Closed-walk bounds for the Γ-matrix Kitaev model on the pendant-spin square-octagon lattice, K = (2, 1, 3)

Spins 3/2, each with five anticommuting Hermitian matrices Γ that square to 1, sit on the infinite square-octagon lattice with one extra site hanging from every site. Its 2D cell has eight sites (A1 to A4, B1 to B4), and A3(0,−1) is A3 shifted by (0,−1) cells. Each cell's ten bonds form three symmetry classes:
class 1, K₁ = 2: A1–A2, A1–A4, A2–A3, A3–A4 (making squares)
class 2, K₂ = 1: A1–A3(0,−1), A2–A4(−1,0) (making dimers)
class 3, K₃ = 3: A1–B1, A2–B2, A3–B3, A4–B4 (to the pendant sites, making dimers)
A site uses a different Γ for each of its bonds in H = Σ K ΓᵢΓⱼ. Bound the ground-state energy per site, e, without assuming a flux sector.

Bounds are rounded outwards (lower ones down, upper ones up). Gaps come from the printed bounds.

Kitaev's mapping turns H into free Majorana fermions with conserved bond signs uᵢⱼ = −uⱼᵢ = ±1. For the best signs, e = −⟨|ε|⟩/2, averaged over the eigenvalues ε of Mᵢⱼ = iKuᵢⱼ. Row sums show |ε| ≤ 8. The moments μₙ = ⟨εⁿ⟩ count closed walks, and odd loops cancel against their reverses. Let w₁, w₂ be the mean product of iu around these loops, from −1 (π flux) to 1:
w₁: A1–A2–A3–A4, one square a cell
w₂: A1–A4–A2(1,0)–A1(1,0)–A3(1,−1)–A2(1,−1)–A4(0,−1)–A3(0,−1), one octagon a cell
With ΣK² = 18 at A1 and 9 at B1,
  μ₂ = 27/2
  μ₄ = 615/2 + 16w₁
  μ₆ = 8553 + 1344w₁
  μ₈ = 517679/2 + 72064w₁ + 32w₂

Cauchy–Schwarz gives e ≥ −√μ₂/2 ≥ −1.8372. An even polynomial that touches t = |ε| from above at 5/2 and 11/2 uses more:
  940775 + 242124t² − 5552t⁴ + 64t⁶ − 901120t = (2t − 5)²(2t − 11)²(311 + 64t + 4t²) ≥ 0.
Averaging gives 901120⟨|ε|⟩ ≤ 3049601 − 2816w₁, which is at most 3052417, at w₁ = −1. So e ≥ −3052417/1802240 > −1.6937.

For a trial sector, take u = 1 along each bond as listed. Then w₁ = −1 and w₂ = −1, and this sector has μ₄ = 583/2 and μ₆ = 7209. Hölder's inequality gives e ≤ −√(μ₂³/μ₄)/2 ≤ −1.4526, and polynomials under |ε| of degree 8, 12, 16, 20 and 60 give −1.6055, −1.6700, −1.6732, −1.6747 and −1.6753. An uncertified band sum is −1.6754.

Any even polynomial above |ε| on [0, 8] bounds e from below once every loop is given its worst flux. A linear program picks one of each degree, and Sturm's theorem checks it. The last two columns describe the uncertified optimum, and like the gap they use the loop relations.
degree | loop types | e ≥ | with loop relations | relative gap to −1.6753 | touches at t | w₁, w₂
2 | 0 | −1.8372 | −1.8372 | 9.7% | 3.7 | –
4 | 1 | −1.7787 | −1.7787 | 6.2% | 3.4, 8.0 | −1
6 | 1 | −1.6917 | −1.6917 | 0.98% | 2.4, 5.5 | 0.07
8 | 2 | −1.6861 | −1.6861 | 0.64% | 2.3, 5.4, 8.0 | 0.22, −1
10 | 4 | −1.6770 | −1.6769 | 0.096% | 2.0, 4.5, 5.7 | −0.50, 1
12 | 6 | −1.6763 | −1.6763 | 0.060% | 1.9, 4.4, 5.4, 8.0 | −0.88, 1
14 | 11 | −1.6759 | −1.6758 | 0.030% | 1.9, 3.9, 4.8, 5.4 | −0.98, −0.98
16 | 22 | −1.6758 | −1.6757 | 0.024% | 1.8, 3.5, 4.6, 5.4, 8.0 | −0.99, −0.35
18 | 45 | −1.6756 | −1.6755 | 0.012% | 1.8, 2.7, 4.4, 5.2, 5.6 | −0.99, 1
20 | 95 | −1.6756 | −1.6755 | 0.012% | 1.8, 2.5, 4.3, 5.1, 5.6 | −0.99, 1
The 7724 loop relations at degree 20 are among the linear inequalities that follow when two loops' signs fix that of a third.

The best lower bound is the table's entry for degree 18 with loop relations, from a separate polynomial that isn't printed. So −1.6755 ≤ e ≤ −1.6753. At degree 20 with the loop relations, w₁ ≥ −0.9 would force e ≥ −1.6752, so over 95% of those squares have π flux.